Rydberg blockade on a king's graph with vacancies (10 atoms), at detuning Δ = 1.5

10 atoms sit on a square grid of spacing 1 (dots are empty):
  .  1  2  3
  4  5  .  6
  7  8  9 10
A radius of 1.6 blockades 18 pairs: 1–2, 1–4, 1–5, 2–3, 2–5, 2–6, 3–6, 4–5, 4–7, 4–8, 5–7, 5–8, 5–9, 6–9, 6–10, 7–8, 8–9, 9–10. No such pair may be doubly excited. In units of half the Rabi frequency, H = −Σ σˣᵢ − Δk on the allowed configurations, where k counts excited atoms and Δ = 1.5. Bound the lowest energy E₀.

Bounds, including those on Hψ/ψ, ⟨k⟩ and the cliques' levels, are rounded outwards (lower ones down, upper ones up). Widths come from the printed bounds.

Keeping the blockade only inside the cliques {1}, {2,3}, {4,5,7,8}, {6,9,10} enlarges the space, which can only lower the energy. Each clique is then a superatom whose drive grows as √size, with lowest level −(1.5 + √(2.25 + 4×4))/2 > −2.887, −(1.5 + √(2.25 + 4×3))/2 > −2.638, −(1.5 + √(2.25 + 4×2))/2 > −2.351 and −(1.5 + √(2.25 + 4×1))/2 = −2, so E₀ ≥ −2.887 − 2.638 − 2.351 − 2 = −9.876.

Off-diagonal elements are ≤ 0, so E₀ ≥ min Hψ/ψ for any ψ > 0 (Barta). The N(k) configurations with k excitations leave at most F(k) atoms free to be excited. Take ψ = 1ᵏ. Then Hψ/ψ (last column) is lowest for an excited set that leaves the most free:
k | N | such a set | its free atoms | F | −k − 1.5k − F ≥
0 | 1 | {} | {1…10} | 10 | −10
1 | 10 | {3} | {1,4,5,7,8,9,10} | 7 | −9.5
2 | 27 | {3,10} | {1,4,5,7,8} | 5 | −10
3 | 20 | {1,3,7} | {9,10} | 2 | −9.5
4 | 3 | {1,3,7,9} | {} | 0 | −10
So this ψ gives E₀ ≥ −10.00. From above, ψ = 1.3ᵏ weights the rows by N×1.69ᵏ ≈ 1, 16.9, 77.1, 96.5, 24.5. The unrounded weights give ⟨k⟩ ≥ 2.585, so E₀ ≤ −(1.5 + 2/1.3)⟨k⟩ ≤ −7.85.

Now let ψ be any function of k. Barta gives E₀ ≥ −9.76 if every ratio r(k) = ψ(k+1)/ψ(k) has F(k)r(k) ≤ 9.76 − 1.5k − k/r(k−1). Rounding each down:
  r(0) = 9.76/10 → 0.976
  r(1) = (9.76 − 1.5 − 1/0.976)/7 → 1.033
  r(2) = (9.76 − 3 − 2/1.033)/5 → 0.964
  r(3) = (9.76 − 4.5 − 3/0.964)/2 → 1.073
and finally 9.76 − 6 − 4/1.073 ≈ 0.032 ≥ 0. This is a tridiagonal eigenproblem with squared off-diagonals (k+1)F(k) = 10, 14, 15, 8. Rayleigh's upper bound replaces F(k) by its mean (k+1)N(k+1)/N(k), giving 10, 2²×27/10 ≈ 10.8, 3²×20/27 ≈ 6.67, 4²×3/20 ≈ 2.40.

Or each excited atom brings its own factor:
atoms | neighbours | factor | true occupation ≈
3 | 3: {2,6} | 1.51 | 0.76
10 | 10: {6,9} | 1.13 | 0.54
1 | 1: {2,4,5} | 1.51 | 0.74
7 | 7: {4,5,8} | 1.07 | 0.51
2 | 2: {1,3,5,6} | 0.53 | 0.01
4 | 4: {1,5,7,8} | 0.53 | 0.01
6 | 6: {2,3,9,10} | 0.33 | 0.01
8 | 8: {4,5,7,9} | 1.07 | 0.20
9 | 9: {5,6,8,10} | 1.13 | 0.19
5 | 5: {1,2,4,7,8,9} | 0.32 | 0.01
Of the 61 configurations, none is worse than the first of these three:
  {3,5,10} excited, none free: −4.5 − 1/1.51 − 1/0.32 − 1/1.13 ≥ −9.173
  {2,4,10} excited, none free: −4.5 − 2/0.53 − 1/1.13 ≥ −9.159
  {2,4,9} excited, none free: −4.5 − 2/0.53 − 1/1.13 ≥ −9.159
So E₀ ≥ −9.173, against −10.00 with one factor.

Barta's and Rayleigh's bounds, each optimized separately, with parameters counted after symmetry and widths relative to the 2.6107 that driving provably gains below −6:
  ψ(k), from the two tridiagonal eigenvalues (4 parameters): [−9.7502, −7.9873], 68%
  a factor per excited atom (10 parameters): [−9.1417, −8.5886], 21%
  × a function of k (13 parameters): [−8.9140, −8.5929], 12%
  × a factor per free atom (20 parameters): [−8.6736, −8.6092], 2.5%
  × pair factors at distance 2 in the blockade graph (33 parameters): [−8.6556, −8.6097], 1.8%
  eigenvector (all 61 configurations): [−8.6108, −8.6107]

Eigenvectors also give E₀ ≥ −7.8953 at Δ = 1.25 and −9.3708 at 1.75. By concavity in Δ, the ground state's ⟨k⟩ lies between 4(8.6107 − 7.8953) = 2.8616 and 4(9.3708 − 8.6107) = 3.0404.